Two proposed lower bounds for 6 electrons (4 up, 2 down) in a 3D trap

In the 3D continuum and in oscillator units, 6 electrons (4 up, 2 down) have H = Σ (pᵢ² + rᵢ²)/2 + Σ 6/rᵢⱼ, with 15 pairs. E is the lowest energy.
Test these claims.
(a) Use 1/r ≥ 3/(2·3.5) − r²/(2·3.5³). An antisymmetric state of 6 fermions needs 7 quanta, so E ≥ 3/2 + (29/2)·√(1 − 36/3.5³) + 135/3.5.
(b) Add a neutralizing ball of radius 3.5. The field's energy is positive, so Σ 1/rᵢⱼ ≥ 0.9·6²/3.5 − Σ rᵢⱼ²/(2·3.5³), and E ≥ 3/2 + (23/2)·√(1 − 36/3.5³) + 194.4/3.5.

Final and intermediate bounds are rounded outwards (lower ones down, upper ones up) unless marked otherwise, with their coefficients rounded in the safe direction. The gap comes from the printed bounds.

1. A determinant. Fill the unit oscillator's orbitals, labelled by Cartesian quanta: (0,0,0) (1,0,0) (0,1,0) (0,0,1) for spin up; (0,0,0) (0,1,0) for spin down. The pair distribution follows from the form factors ⟨a|e^(ik·r)|b⟩, quoted without e^(−x/2), where x = k²/2. Each mode contributes the Laguerre polynomial Lₙ(y) on the diagonal, and the squared modulus (m!/n!)y^(n−m)[Lₘ^(n−m)(y)]² between m < n quanta, with y half the square of that component of k. The squared form factors between different orbitals average to x/3 for (0,0,0)(1,0,0), (0,0,0)(0,1,0), (0,0,0)(0,0,1); x²/15 for (1,0,0)(0,1,0), (1,0,0)(0,0,1), (0,1,0)(0,0,1).
Averaged over directions, the square of the diagonal form factors' sum is 36 − 16x + 28x²/15.
Exchange removes the sum of all squared moduli, 4 + x² (spin up) and 2 + x²/5 (spin down).
Halving the rest, Σ⟨e^(ik·rᵢⱼ)⟩ = (15 − 8x + x²/3)e^(−x). By Fourier transformation, xʲe^(−x) adds to ⟨rˢ⟩ the Gaussian's value times (−s/2)(1 − s/2)…(j − 1 − s/2).
In Σ⟨1/rᵢⱼ⟩ the powers of x count as 1, 1/2, 3/4 times √(2/π), which gives (15 − 4 + 1/4)·√(2/π) ≤ 8.9763.
No particle can lose a quantum, so the centre of mass is in its ground state, and the relative motion has the oscillator energy 4 + 15/2 = 23/2, half of it kinetic.

2. The upper bound. Stretching only the relative coordinates by t gives ⟨H⟩ ≤ 3/2 + 23/(4t²) + 23t²/4 + 53.858/t. At t = 1.74, E ≤ 51.77.

3. A bound that holds. 1/r is convex in r², so 1/r ≥ 3/(2d) − r²/(2d³) for any d > 0, which leaves a solvable oscillator. The sum of rᵢⱼ² is the particle number times the sum of squared distances from the centre of mass, so only the relative modes soften, to a frequency Ω. Here Ω² = 1 − 36/d³ and the constant is 135/d. Filling shells, the relative modes give at least (23/2)Ω. At and near the optimized d:
d = 3.5: Ω = √(1 − 36/3.5³) ≥ 0.4004 and E ≥ 3/2 + (23/2)·0.4004 + 135/3.5 ≥ 44.67
d = 4.3: Ω = √(1 − 36/4.3³) ≥ 0.7397 and E ≥ 3/2 + (23/2)·0.7397 + 135/4.3 ≥ 41.40

4. The claims.
(a) comes to about 45.88, which the bounds here don't decide. The argument fails. The spatial function is antisymmetric only within the 4 up and the 2 down, which needs four quanta.
(b) comes to 61.64 (rounded down), and is false: the trial state lies at least 9.87 below it. The field's energy includes each electron's own, which has to be made finite by smearing and then subtracted. With balls, that takes off at least 0.9·6^(4/3)/3.5.

Result: 44.67 ≤ E ≤ 51.77. The gap is 18.3% of the trial energy's rise above the free level, 51.77 − 13 = 38.77.